Inner projections for two anyons with statistics parameter 1/5 in a trap, with inverse-quartic repulsion

Two anyons in a plane gain the phase exp(iπα), α = 1/5, on exchange, and their wavefunction vanishes at contact. They have H = ½(p₁² + p₂² + r₁² + r₂²) + V in oscillator units, with V = 5/r⁴ at distance r. E is the lowest level with relative angular momentum α and an unexcited centre of mass.

Bounds are rounded outwards (lower ones down, upper ones up). Gaps come from the printed numbers.

Write the state as f(r) times the free r^(1/5) exp(−r²/4). On f, H = 11/5 + K + V, and means ⟨…⟩ have the weight r^(7/5) exp(−r²/2). Here Krᵏ = k rᵏ − k(k + 2/5) rᵏ⁻², so Kr = −(7/5)/r + r and Kr² = −24/5 + 2r². Its levels are 0, 2, 4, … ⟨Krᵏ⟩ = 0 and ⟨r⟩ = μ = √2 Γ(17/10)/Γ(6/5) ≈ 1.399535 give ⟨r⁻¹⟩ = (5/7)μ, ⟨r²⟩ = 12/5, ⟨r³⟩ = (17/5)μ, ⟨r⁴⟩ = 264/25, ⟨r⁵⟩ = (459/25)μ, ⟨r⁶⟩ = 8448/125, ⟨r⁷⟩ = (16983/125)μ and ⟨r⁸⟩ = 354816/625.

Schwarz's inequality gives V ≥ |g⟩⟨g|/⟨g²/V⟩ for any g. Choosing g = (K − ε)f makes this weaker repulsion solvable: it lifts as many of K's levels above ε as the quadratic form G = ⟨fg⟩ + ⟨g²/V⟩ has negative directions. Try f = 1, with Kf = 0 and 1/V = r⁴/5:
⟨r⁴f²⟩ = ⟨r⁴⟩ = 264/25.
So G = (264/125)ε² − ε, negative from 0 to 0.473. Hence E − 11/5 ≥ 0.473.

At ε = 1.239, one level must be lifted:
f = 1 − 1.94r − 0.25r²
g = 2.716/r − 0.039 + 0.46366r − 0.19025r²
⟨fg⟩ ≈ ⟨2.716/r − 5.30804 − 0.13968r − 1.08r² + 0.25317r³ + 0.0475625r⁴⟩ ≈ −3.67348
⟨g²/V⟩ ≈ ⟨1.475331r² − 0.0423696r³ + 0.5040244r⁴ − 0.2139207r⁵ + 0.04596402r⁶ − 0.03528453r⁷ + 0.007239013r⁸⟩ ≈ 3.67172.
G ≈ −0.00176 < 0, so E − 11/5 ≥ 1.239. Bazley's projection on 1, 2, 4, 8 and 16 of K's eigenfunctions gives 0.473, 0.977, 1.284, 1.3125 and 1.3145.

Building f from the first n of 1, r, r², …, with Rayleigh–Ritz in r, r², r³, …, encloses E − 11/5. Gaps are relative to V's shift of this level, about 1.32.
n | lower | upper | gap | time
2 | 1.16 | 1.37 | 16% | 8 ms
3 | 1.23 | 1.37 | 11% | 10 ms
4 | 1.287 | 1.348 | 4.6% | 10 ms
6 | 1.3172 | 1.3226 | 0.41% | 20 ms
8 | 1.3180 | 1.3211 | 0.23% | 30 ms
12 | 1.31964 | 1.31988 | 0.018% | 60 ms
16 | 1.319718 | 1.319794 | 0.0058% | 0.11 s
24 | 1.3197582 | 1.3197608 | 0.00020% | 0.25 s
So 3.5197582 ≤ E ≤ 3.5197608.